Is there a gap in a qubit chain with the move 011 ↔ 101 ↔ 110?

Each site of an infinite chain has the states |0⟩, |1⟩, and H = Σhᵢ, where hᵢ acts on 3 consecutive sites as P₁ + 2P₂, with orthogonal projectors on
P₁: |011⟩ − 2|101⟩ + 2|110⟩
P₂: the span of |001⟩, |100⟩
Bound Δ, the infimum of the positive spectrum over all finite defects and domain walls between zero-energy states.

All bounds are rounded outwards (lower ones down, upper ones up). The percentage width comes from the printed bounds.

The moves conserve the count N(1). Up to period 3, the repeating patterns on which no term acts are 0 and 1.

Upper bounds. H maps a finite defect in such patterns only to other shapes and positions of it, and any positive level among these is at least Δ (z is the Bloch phase per step, tried at ±1). A search of hundreds of defects for low levels gave these examples:
- …000 1 000… cannot move. On it H = 4.
- …111 0 111… only hops, in steps of 1. On it 9H = 9 − 6z − 6z⁻¹ + 2z² + 2z⁻². At z = 1 this is 1/9.
- …111 00 111… reaches more than 1000 shapes. Keeping 3, 10, 40, 200, 1000 of them, always adding the narrowest neighbour (widths up to 4, 11, 41, 201, 1001), and minimizing ⟨H²⟩/⟨H⟩, which ignores zero modes, gives Δ ≤ 1.01, 0.111, 0.102, 0.102, 0.102, the last at z = 1.

On 4 sites, h₁+h₂ splits the strings on which it acts into connected classes:
0001 (and 3 more with this spectrum): 2
0011 0101 0110 1010 1100: [[19,−2,2,0,0], [−2,4,−4,0,0], [2,−4,5,−2,2], [0,0,−2,4,−4], [0,0,2,−4,22]]/9, characteristic polynomial x(81x⁴ − 486x³ + 959x² − 686x + 144), eigenvalues 0, 0.360, 0.876, 2.19, 2.58
0111 1011 1101 1110: [[1,−2,2,0], [−2,5,−6,2], [2,−6,8,−4], [0,2,−4,4]]/9, eigenvalues 0 (×2), 1/3, 5/3
1001: 4

On 5 sites, h₁+h₂+h₃ has these classes:
00001 (and 3 more with this spectrum): 2
00011 00101 00110 01010 01100 10100 11000: [[19,−2,2,0,0,0,0], [−2,22,−4,0,0,0,0], [2,−4,23,−2,2,0,0], [0,0,−2,4,−4,0,0], [0,0,2,−4,23,−2,2], [0,0,0,0,−2,22,−4], [0,0,0,0,2,−4,22]]/9, characteristic polynomial (x − 2)³(x − 3)(81x³ − 486x² + 793x − 216), eigenvalues 0.339, 2 (×3), 2.46, 3, …
00100 (and 3 more with this spectrum): 4
the 10 strings connected to 00111: eigenvalues 0, 0.148, 0.279, 0.852, 1.41, …
01111 10111 11011 11101 11110: [[1,−2,2,0,0], [−2,5,−6,2,0], [2,−6,9,−6,2], [0,2,−6,8,−4], [0,0,2,−4,4]]/9, characteristic polynomial x²(9x − 7)(9x² − 20x + 3), eigenvalues 0 (×2), (10 − √73)/9, 7/9, (10 + √73)/9

Lower bounds. Let εₘ be the least nonzero level of m consecutive terms with open ends. Terms more than 2 apart commute, so their products are ≥ 0, and ‖h‖ ≤ 2. Squaring the block and adding its translates, as Knabe did, then gives Δ ≥ (mεₘ − 2² × 2)/(m − 2), which no length below makes positive. More flexibly, a semidefinite program makes Σᵢⱼhᵢhⱼ/(m − |i − j|) − γΣhᵢ/m + Y⊗1 − 1⊗Y ≥ 0 on the block, where Y acts on the excited states of m − 1 terms, within each class of strings that they connect. Over all translates Y cancels and only distant products are missing, so H² ≥ γH and Δ ≥ γ.
m | largest matrix | εₘ ≥ | in the class of | unknowns in Y | γ | seconds
3 | 10 | 0.1476 | 00111 | 18 | fails (≈ −0.53) | 0.04
4 | 20 | 0.0849 | 001111 | 87 | 0.00418 | 0.1
5 | 35 | 0.0686 | 0011111 | 382 | 0.0555 | 0.3
6 | 70 | 0.0634 | 00011111 | 1534 | 0.0555 | 1
7 | 126 | 0.0609 | 000111111 | 5976 | 0.0555 | 22
8 | 252 | 0.0611 | 0001111111 | – | not run | 0.1

What mattered at m = 6. Each version of that inequality is limited by a worst block state (uncertified), whose products at distance 0, 1, … add up to about the best γ, in units of its energy. With Y = 0 it has 3, 27, 28, 29, 12, 1% of its energy on successive terms, whereas Y forces equal shares.
version | % of its energy in the leading parts of h | products by distance | γ
Y = 0 | P₁: 91, P₂: 9 | 1.086, −0.663, −0.702, 0.025, 0.006, 0.0004 | none
no products beyond distance 2 | P₁: 95, P₂: 5 | 1.052, −0.656, −0.404 | none
full | P₁: 100 | 1.0000, −1.0000, 0.0556, ≈0, ≈0, ≈0 | 0.0555

So 0.0555 ≤ Δ ≤ 0.102, a width of 46% of the upper bound.